Effective mass along ∇z from the ground state's density, in a rhombohedral lattice with space group R3̄m

In the infinite continuum, H = −∇² + (∇²√ρ)/√ρ has ground state √ρ, where

ρ = 1 − 0.08 C₁ − 0.1 C₂
C₁ = cos(x + z) + cos(y − z) + cos(x − y − z)
C₂ = cos(x − 2z) + cos(y + 2z) + cos(x − y + 2z)

The coordinates are the phases of the reciprocal basis vectors, in which ∇² = ∂x² + ∂x∂y + ∂y² + 0.75∂z². For small k along ∇z the lowest band is φ|k|². Bound φ = m/m*, which is also a mean-field condensate's superfluid fraction at this density.

Bounds are rounded outwards (lower ones down, upper ones up). Percentages come from the printed numbers.

For periodic u, the state √ρ exp(iκ(z + u)) has energy κ²J, where J = ⟨ρ|∇(z + u)|²⟩ is a mean over the cell. The best u is exact to order κ², so φ = min J/0.75. Subdivision and a term-by-term estimate prove 0.46 ≤ ρ ≤ 1.33, so φ ≥ 0.46. By Cauchy–Schwarz, any conserved current also gives a lower bound. A uniform one gives φ ≥ 1/⟨1/ρ⟩ ≥ 0.96, and straight streamlines (Leggett) the mean of each line's harmonic mean, φ ≥ 0.97. At fixed z, ρ averages to 1, so no u(z) improves on φ ≤ 1.

Any u has a residual r = ∇·ρ∇(z + u), and correcting it would lower J by exactly ⟨r (−∇·ρ∇)⁻¹ r⟩. Replacing ρ there by its extremes puts the minimum between J − R/0.46 and J − R/1.33, where R = ⟨r (−∇²)⁻¹ r⟩. These eight waves are needed, with −∇²f = tf:

wave | t | mean square
f₁ = sin(x + z) − sin(y − z) − sin(x − y − z) | 1.75 | 3/2
f₂ = sin(x − 2z) − sin(y + 2z) − sin(x − y + 2z) | 4 | 3/2
f₃ = sin(2x − z) − sin(2y + z) − sin(2x − 2y + z) | 4.75 | 3/2
f₄ = sin 3z | 6.75 | 1/2
f₅ = sin(2x + 2z) − sin(2y − 2z) − sin(2x − 2y − 2z) | 7 | 3/2
f₆ = [cos(2x − y) + cos(x − 2y) + cos(x + y)] sin 3z | 9.75 | 3/4
f₇ = sin(x + 4z) − sin(y − 4z) − sin(x − y − 4z) | 13 | 3/2
f₈ = sin(2x − 4z) − sin(2y + 4z) − sin(2x − 2y + 4z) | 16 | 3/2

∇z·∇C₁ = −0.75 f₁ and ∇z·∇C₂ = 1.5 f₂. So u = 0 has r = 0.06 f₁ − 0.15 f₂ and R = 0.06²×(3/2)/1.75 + 0.15²×(3/2)/4 ≈ 0.0115232, giving 0.966 ≤ φ ≤ 0.989, which gains nothing from below. Next vary u in f₁ and f₂.

−∇·(C₁∇f₁) = −2 f₂ + (7/4) f₅
−∇·(C₂∇f₁) = (1/4) f₁ + (5/8) f₃ + (27/8) f₄ + (15/4) f₆
−∇·(C₁∇f₂) = −2 f₁ + (7/4) f₃ − (27/4) f₄ − 6 f₆
−∇·(C₂∇f₂) = −(13/2) f₇ + 4 f₈

With coefficients c₁ and c₂, J = 0.75 − 0.18 c₁ + 0.45 c₂ + 2.5875 c₁² + 0.48 c₁c₂ + 6 c₂². Near its minimum, u = 0.038 f₁ − 0.039 f₂ has J ≈ 0.737761 and
r = 0.00069 f₁ − 0.00008 f₂ − 0.003085 f₃ + 0.033885 f₄ + 0.00532 f₅ + 0.03297 f₆ + 0.02535 f₇ − 0.0156 f₈.
Then R ≈ 0.000275 (its largest parts being 31% from f₄, 30% from f₆ and 27% from f₇), so 0.98288 ≤ φ ≤ 0.98341. The best u has the symmetry of ∇z·∇ρ, and all such waves up to a cutoff give:

symmetrized waves in u | J/0.75 ≤ | φ ≥ | φ ≤ | width/(1 − φ) | time
2 with t ≤ 4 | 0.98369 | 0.98287 | 0.98341 | 3.2% | 0.8 ms
5 with t ≤ 7 | 0.98356 | 0.98296 | 0.98336 | 2.4% | 0.7 ms
11 with t ≤ 13.75 | 0.983295 | 0.983182 | 0.983257 | 0.45% | 0.7 ms
25 with t ≤ 25 | 0.9832427 | 0.9832308 | 0.9832386 | 0.047% | 0.9 ms
56 with t ≤ 43 | 0.98323653 | 0.98323606 | 0.98323637 | 0.0018% | 1 ms

So 1.01704944 ≤ m*/m ≤ 1.01704977. Second order in ρ − 1 gives 1 − 0.0115232/0.75, which is provably too high, by about 8.3% of 1 − φ. Along ∇x, φ lies in [0.9951, 0.9952], so that direction is lighter.

Changing the modulation gives:

ρ | second order | certified φ
1 − 0.04 C₁ − 0.05 C₂ | 0.9962 | [0.9960, 0.9961]
1 + 0.04 C₁ + 0.05 C₂ | 0.9962 | [0.9962, 0.9963]
1 − 0.1 C₂ | 0.9888 | [0.9886, 0.9887]
1 − 0.08 C₁ | 0.9959 | [0.9958, 0.9959]